Two-electron density-matrix bounds for silanol (H₃SiOH) with Si–O at 3.3 Å, (6e, 6o)

The model geometry is Cs, with these bond lengths in Å: Si–O 1.66; O–H1 0.96; Si–H2, Si–H3 1.49; Si–H4 1.48. Angles: H4–Si–O 106°, H2–Si–O 112°, H1–O–Si 120°. Dihedrals: H2–Si–O–H1 61°, H4–Si–O–H1 180°. From there Si–O is set to 3.3 Å, the pieces moving rigidly. H is the Coulomb Hamiltonian of 6 electrons in the 6 natural orbitals of a ¹A′ CASSCF/cc-pVDZ solution, with 10 inner orbitals (7 a′, 3 a″) kept full. This finite model is defined by its integrals in double precision, and its lower bounds say nothing about the continuum.

Orbitals (Cs labels; main atomic weights):
1 (a′): σ(Si–H4); H4 1s 54%, Si 3p 32%
2 (a′): σ(O–H1); O 2p 65%, H1 1s 30%
3 (a′): σ(Si–O); O 2p 56%, Si 3p 35%
4 (a′): σ*(Si–O); O 2p 44%, Si 3p 43%
5 (a′): σ*(O–H1); H1 1s 60%, O 2p 23%
6 (a′): σ*(Si–H4); H4 1s 42%, Si 3p 37%

The determinant Φ with occupations |222000⟩ lies at −365.8797 hartree. E is H's lowest singlet eigenvalue, in millihartree (mEh) from there, and −E will be called the correlation energy. How closely does each positivity condition bound E, and what does it forbid?

Energy bounds are rounded outwards (lower ones down, upper ones up). The gaps and percentages that follow come from the printed numbers, and are rounded down where marked ≥.

⟨H⟩ is linear in the one- and two-electron density matrices (the moments), so its minimum under conditions that every state obeys is a lower bound, here certified in interval arithmetic. The minimizing moments are called the optimum. With annihilators a, occupations n = a†a and their total N, ⟨B†B⟩ ≥ 0 for any linear combination B of monomials aa (D), a†a† (Q) or a†a (G). For aaa (T1) or a†aa (T2), the three-electron terms cancel in ⟨B†B + BB†⟩ ≥ 0. The moments are spin-invariant, and obey the sum rules ⟨X(N − 6)⟩ = ⟨XS_z⟩ = 0 for X = 1 or a†a. So the 6 electrons form 6 singlet and 9 triplet pairs, as do the 6 holes. The 372 distinct moments fill blocks of these sizes.
operators | A′
D, Q, spin 0 | 21
D, Q, spin 1 | 15
G, spin 0 | 36
G, spin 1 | 36
T1, spin 1/2 | 70
T1, spin 3/2 | 20
T2, spin 1/2 | 216
T2, spin 3/2 | 90

H couples Φ by V = 205 mEh to a function with occupations |220200⟩ that lies Δ = 161 above it, so those two alone reach about Δ/2 − √(V² + Δ²/4) = −140. Full CI (175 ¹A′ functions) gives a state Ψ with the leading weights |222000⟩ 0.679, |220200⟩ 0.298, |202020⟩ 0.0069, |022002⟩ 0.0059, |200220⟩ 0.0034, |020202⟩ 0.0026 and occupations 1.980, 1.977, 1.388, 0.612, 0.023, 0.019. Ψ proves E ≤ −177.5317 and is numerically exact, so a lower bound's gap to that is its own slack. Among cheaper upper bounds, CISD (55 functions) gives −164.7, CISDT (120 functions) gives −165.2 and CISDTQ (165 functions) gives −177.406.

In the ladder, Pauli caps each spin orbital at one electron. An eigenvalue is the least value of a condition's mean square over B with coefficients of norm 1, and the last column has those below −10⁻⁵ of the next two conditions, at each optimum.
conditions | E ≥ | gap | gap over −E | seconds | eigenvalues
D | −3544 | 3366.4683 | 1896% | 0.07 | Q −2.0, G −6.0
D+Pauli | −2600 | 2422.4683 | 1365% | 0.08 | Q −1.0, G −3.3
DQ | −770 | 592.4683 | 334% | 0.08 | G −2.0, T1 −0.50
DG | −183.69 | 6.1583 | 3.5% | 0.1 | Q −0.063, T1 −0.063
DQG | −180.32 | 2.7883 | 1.6% | 0.2 | T1 −0.0068, T2 −0.0082
DQG+T1 | −177.800 | 0.2683 | 0.15% | 0.3 | T2 −0.0039
DQG+T2 | −177.5641 | 0.0324 | 0.018% | 1.5 | T1 −0.00001
DQG+T1+T2 | −177.5605 | 0.0288 | 0.016% | 1.7 | –

D alone lets orbital 1 [σ(Si–H4)] hold 2.95 electrons, and Pauli closes 28% of the D gap.

The D+Pauli optimum violates Q, for example on orbital 1 [σ(Si–H4)]. For B = a†₁↑a†₁↓, B†B = (1−n₁↑)(1−n₁↓) = 1 − n₁↑ − n₁↓ + n₁↑n₁↓ has the mean 0.010 in Ψ, but −0.970 in that optimum. In all, Q closes 76% of the D+Pauli gap. Imposing this inequality alone gives E ≥ −2109, or 27% of the gain from Q.

The DQ optimum violates G, for example on orbitals 3 [σ(Si–O)], 4 [σ*(Si–O)] and 6 [σ*(Si–H4)]. Take B₁ = a†₄↑a₆↓ and B₂ = a†₃↑a₆↓.
rounded mean of | Ψ | DQ
B₁†B₁ = (1−n₄↑)n₆↓ = n₆↓ − n₄↑n₆↓ | 0.006 | −0.057
B₂†B₂ = (1−n₃↑)n₆↓ = n₆↓ − n₃↑n₆↓ | 0.003 | −0.186
B₁†B₂ = −n₆↓a†₃↑a₄↑ | 0.000 | 0.617
The last column's −0.186 for B₂ is already impossible, and the cross term makes it worse. For B = B₁ − B₂, ⟨B†B⟩ = −0.057 − 0.186 − 2×0.617 = −1.477, against 0.009 in Ψ. In all, G closes 99.5% of the DQ gap. Imposing this 2×2 block alone gains next to nothing. All of G on these 3 orbitals gains next to nothing.

The DG optimum violates Q, for example on orbitals 1 [σ(Si–H4)], 3 [σ(Si–O)] and 4 [σ*(Si–O)]. Take B₁ = a†₁↑a†₁↓ and B₂ = a†₃↑a†₄↓.
rounded mean of | Ψ | DG
B₁†B₁ = (1−n₁↑)(1−n₁↓) = 1 − n₁↑ − n₁↓ + n₁↑n₁↓ | 0.010 | 0.008
B₂†B₂ = (1−n₃↑)(1−n₄↓) = 1 − n₃↑ − n₄↓ + n₃↑n₄↓ | 0.001 | 0.001
B₁†B₂ = a₁↓a₁↑a†₃↑a†₄↓ = a†₃↑a†₄↓a₁↓a₁↑ | 0.000 | −0.039
In the last column the cross term's size exceeds the Cauchy–Schwarz limit √(0.008×0.001) = 0.003. For B = B₁ + B₂, ⟨B†B⟩ = 0.008 + 0.001 − 2×0.039 = −0.069, against 0.011 in Ψ. In all, Q closes 55% of the DG gap. Imposing this 2×2 block alone gives E ≥ −183.51, or 5.3% of the gain from Q. All of Q on these 3 orbitals gives E ≥ −182.75, or 28% of that gain.

The DQG optimum violates T1, for example on orbitals 2 [σ(O–H1)], 3 [σ(Si–O)] and 5 [σ*(O–H1)]. For B = a₅↑a₃↓a₂↑ (braces are anticommutators), {B†, B} = n₂↑n₃↓n₅↑ + (1−n₂↑)(1−n₃↓)(1−n₅↑) = 1 − n₂↑ − n₃↓ − n₅↑ + n₂↑n₃↓ + n₂↑n₅↑ + n₃↓n₅↑ has the mean 0.001 in Ψ, but −0.002 in that optimum. In all, T1 closes 90% of the DQG gap. Imposing this inequality alone gives E ≥ −180.17, or 6.0% of the gain from T1. All of T1 on these 3 orbitals gives E ≥ −180.15, or 6.7% of that gain.

The DQG optimum violates T2, for example on orbitals 2 [σ(O–H1)], 4 [σ*(Si–O)] and 5 [σ*(O–H1)]. For B = a†₄↓a₅↑a₂↓, {B†, B} = n₂↓(1−n₄↓)n₅↑ + (1−n₂↓)n₄↓(1−n₅↑) = n₄↓ − n₂↓n₄↓ + n₂↓n₅↑ − n₄↓n₅↑ has the rounded mean 0.000 in Ψ, but −0.003 in that optimum. In all, T2 closes 99% of the DQG gap. Imposing this inequality alone gives E ≥ −180.16, or 5.8% of the gain from T2. All of T2 on these 3 orbitals gives E ≥ −180.13, or 6.9% of that gain.

The DQG+T1 optimum violates T2, for example on orbitals 1 [σ(Si–H4)], 2 [σ(O–H1)] and 5 [σ*(O–H1)]. Take B₁ = a†₂↓a₅↓a₅↑, B₂ = n₁↓a₂↑, B₃ = n₂↓a₂↑ and B₄ = n₅↑a₂↑, with {B₁†, B₂} = 0.
rounded mean of | Ψ | DQG+T1
{B₁†, B₁} = (1−n₂↓)n₅↑n₅↓ + n₂↓(1−n₅↑)(1−n₅↓) = n₂↓ − n₂↓n₅↑ − n₂↓n₅↓ + n₅↑n₅↓ | 0.99773 | 0.99768
{B₂†, B₂} = n₁↓n₂↑ + n₁↓(1−n₂↑) | 0.99010 | 0.98989
{B₃†, B₃} = n₂↑n₂↓ + (1−n₂↑)n₂↓ | 0.98843 | 0.98834
{B₄†, B₄} = n₂↑n₅↑ + (1−n₂↑)n₅↑ | 0.01156 | 0.01163
{B₁†, B₃} = a†₅↑a†₅↓a₂↓a†₂↓a₂↓a₂↑ = a†₅↑a†₅↓a₂↓a₂↑ | −0.10137 | −0.10154
{B₁†, B₄} = a†₅↑a₅↑a₂↑a†₅↑a†₅↓a₂↓ = −a†₅↑a†₅↓a₂↓a₂↑ | 0.10137 | 0.10154
{B₂†, B₃} = n₁↓n₂↑n₂↓ + n₁↓(1−n₂↑)n₂↓ = n₁↓n₂↓ | 0.97864 | 0.98199
{B₂†, B₄} = n₁↓n₂↑n₅↑ + n₁↓(1−n₂↑)n₅↑ = n₁↓n₅↑ | 0.01140 | 0.00787
{B₃†, B₄} = n₂↑n₂↓n₅↑ + (1−n₂↑)n₂↓n₅↑ = n₂↓n₅↑ | 0.00062 | 0.00071
For B = B₁ − 4B₂ + 4B₃ − 6B₄, the last column gives ⟨B†B + BB†⟩ = 0.99768 + 16×0.98989 + 16×0.98834 + 36×0.01163 − 8×0.10154 − 12×0.10154 − 32×0.98199 + 48×0.00787 − 48×0.00071 = −0.04276, against 0.24393 in Ψ. In all, T2 closes 89% of the DQG+T1 gap. Imposing this 4×4 block alone gains next to nothing. All of T2 on these 3 orbitals gives E ≥ −177.797, or 1.3% of the gain from T2.

The optima's moments, here and above, are uncertified. In this selection, n with no arrow counts both spins.
rounded mean of | Ψ | DQG+T1+T2 | DQG+T1 | DQG | DQ
n₁ | 1.980 | 1.980 | 1.980 | 1.979 | 1.000
n₂ | 1.977 | 1.977 | 1.977 | 1.974 | 1.000
n₃ | 1.388 | 1.389 | 1.393 | 1.398 | 1.000
n₄ | 0.612 | 0.612 | 0.608 | 0.603 | 1.000
n₅ | 0.023 | 0.023 | 0.023 | 0.026 | 1.000
n₆ | 0.019 | 0.019 | 0.019 | 0.020 | 1.000
a†₄↑a†₄↓a₃↓a₃↑ | −0.459 | −0.459 | −0.458 | −0.458 | 0.000
a†₅↑a†₅↓a₂↓a₂↑ | −0.101 | −0.101 | −0.102 | −0.107 | 0.003
a†₆↑a†₆↓a₁↓a₁↑ | −0.092 | −0.092 | −0.092 | −0.092 | 0.002

So −177.5605 ≤ E ≤ −177.5317. CISD provably holds at least 164.7/180.32 ≥ 91.3% of the correlation energy by DQG, and 164.7/177.5605 ≥ 92.7% by DQG+T1+T2.